One electron on the bare nuclei of CH₅FSi (SMILES FC[SiH3])

The 8 nuclei of CH₅FSi are fixed by this idealized Z-matrix, in bohr and degrees:
F1
C2 F1 2.6
Si3 C2 3.5 F1 110
H4 C2 2.05 F1 107 Si3 −120
H5 C2 2.05 F1 107 Si3 120
H6 Si3 2.8 C2 112 F1 60
H7 Si3 2.8 C2 112 F1 −60
H8 Si3 2.8 C2 110 F1 180
One nonrelativistic electron in ℝ³ has H = −½Δ − Σ Zᵢ/rᵢ in atomic units. We enclose the deepest levels of this ion, CH₅FSi³³⁺.

Bounds are rounded outwards (lower ones down, upper ones up). Percentages come from the printed numbers.

Near a nucleus Z, the other 7 attract by Φ + U₁ + U₂ + …, where the multipole Uₗ has the angular mean square (Mₗrˡ)²/(2l+1), so M₁ is the field. Its 1s level should be near e = −Z²/2 − Φ. Distances are shown rounded, but all sums use them unrounded.
F1: Φ = 6/2.6 + 14/5.02 + 2×1/3.75 + 2×1/5.99 + 1/7.37 ≈ 6.097, so e ≈ −46.597. The fields, 0.89 from C2, 0.55 from Si3, 0.071 from H4, 0.071 from H5 and 3 more, combine to M₁ = 1.52; M₂ = 0.415 and M₃ = 0.134.
Si3: Φ = 9/5.02 + 6/3.5 + 2×1/4.63 + 3×1/2.8 ≈ 5.009, so e ≈ −103.009. The fields, 0.49 from C2, 0.36 from F1, 0.13 from H6, 0.13 from H7 and 3 more, combine to M₁ = 0.763; M₂ = 0.166 and M₃ = 0.075.

Cutting space into disjoint balls and their exterior, with Neumann conditions, lowers every level. For a nucleus alone in a ball of radius d, the slopes of hydrogen's regular s and p solutions at Zd give floors, in units of Z²: Si (d = 1) has its first two levels above −0.501×196 and −0.127×196; F (d = 1.2) has its first two levels above −0.501×81 and −0.136×81; C (d = 0.7) has no level under −0.522×36; H (d = 0.6) has no level under −2.557. In Si3's ball the others attract by at most Σ Z/(distance − 1) ≈ 9/4.02 + 6/2.5 + 2×1/3.63 + 3×1/1.8, which rounds up to 6.9. The exterior's potential is harmonic, so it is lowest on some ball's surface. For each ball, here are that attraction, the floors under its first two levels, and the floor under the potential on its surface.
ball | others | first | second | surface
F1 | 9.4 | −50.0 | −20.5 | −16.9
C2 | 11.9 | −30.7 | – | −20.5
Si3 | 6.9 | −105.1 | −31.8 | −20.9
H4 (the worst H) | 11.4 | −14.0 | – | −13.1
So at most 2 levels lie under ρ = −31.8, set by Si3's second level, and the ground energy is at least −105.1, against −578 for the united atom. The balls tried give no ρ a full hartree above the 1s levels of C, so those aren't enclosed.

With that count, Temple's lower bound lies about σ²/(−31.8 − e) under the energy of a trial function with variance σ². A plain 1s has σ² ≈ M₁²/Z² + 9M₂²/2Z⁴ + 45M₃²/Z⁶. The factor 1 + Σ Uₗ(1/(lZ²) + r/((l+1)Z)), over l ≤ L, cancels those multipoles and gains about 9M₁²/4Z⁴ + 15M₂²/2Z⁶ + 525M₃²/8Z⁸.
F1: σ² ≈ 1.52²/81 + 0.415²/1458 + 0.134²/11810 ≈ 0.029, and with every remainder bounded it is at most 0.029, costing 0.029/14.8 = 0.0020. Polarizing gains 0.00079 + 2.4×10⁻⁶ + 2.7×10⁻⁸, and leaves σ² ≤ 0.00016, 6.9×10⁻⁶, 4.9×10⁻⁶ for L = 1, 2, 3.
Si3: σ² ≈ 0.763²/196 + 0.166²/8537 + 0.075²/167323 ≈ 0.0030, and with every remainder bounded it is at most 0.0030, costing 0.0030/71.2 = 4.2×10⁻⁵. Polarizing gains 3.4×10⁻⁵ + 2.7×10⁻⁸ + 2.5×10⁻¹⁰, and leaves σ² ≤ 3.5×10⁻⁶, 4.5×10⁻⁸, 8.6×10⁻⁹ for L = 1, 2, 3.

Lehmann's method treats the 2 functions together: if (H−λ)(H−ρ) is negative on the span of m of them, m levels lie between λ and ρ. Terms between sites are bounded by Cauchy–Schwarz. This and Ritz's upper bounds take 0.2 s of interval arithmetic. The table has each level's enclosure without polarization, its widths before rounding as L grows, and the best enclosure.
level | near | L=0 | widths at L=1, 2, 3 | best | width/Φ
1 | Si3 | [−103.009045, −103.009002] | 5×10⁻⁸, 6×10⁻¹⁰, 1×10⁻¹⁰ | [−103.009036132, −103.009036131] | 2×10⁻⁸%
2 | F1 | [−46.5989, −46.5969] | 1×10⁻⁵, 4×10⁻⁷, 3×10⁻⁷ | [−46.5977216, −46.5977212] | 7×10⁻⁶%

To more digits F1's e is in [−46.5969258, −46.5969257], so level 2 lies between 0.000795 and 0.000796 below it. The balls' −105.1 was 2.0% too low.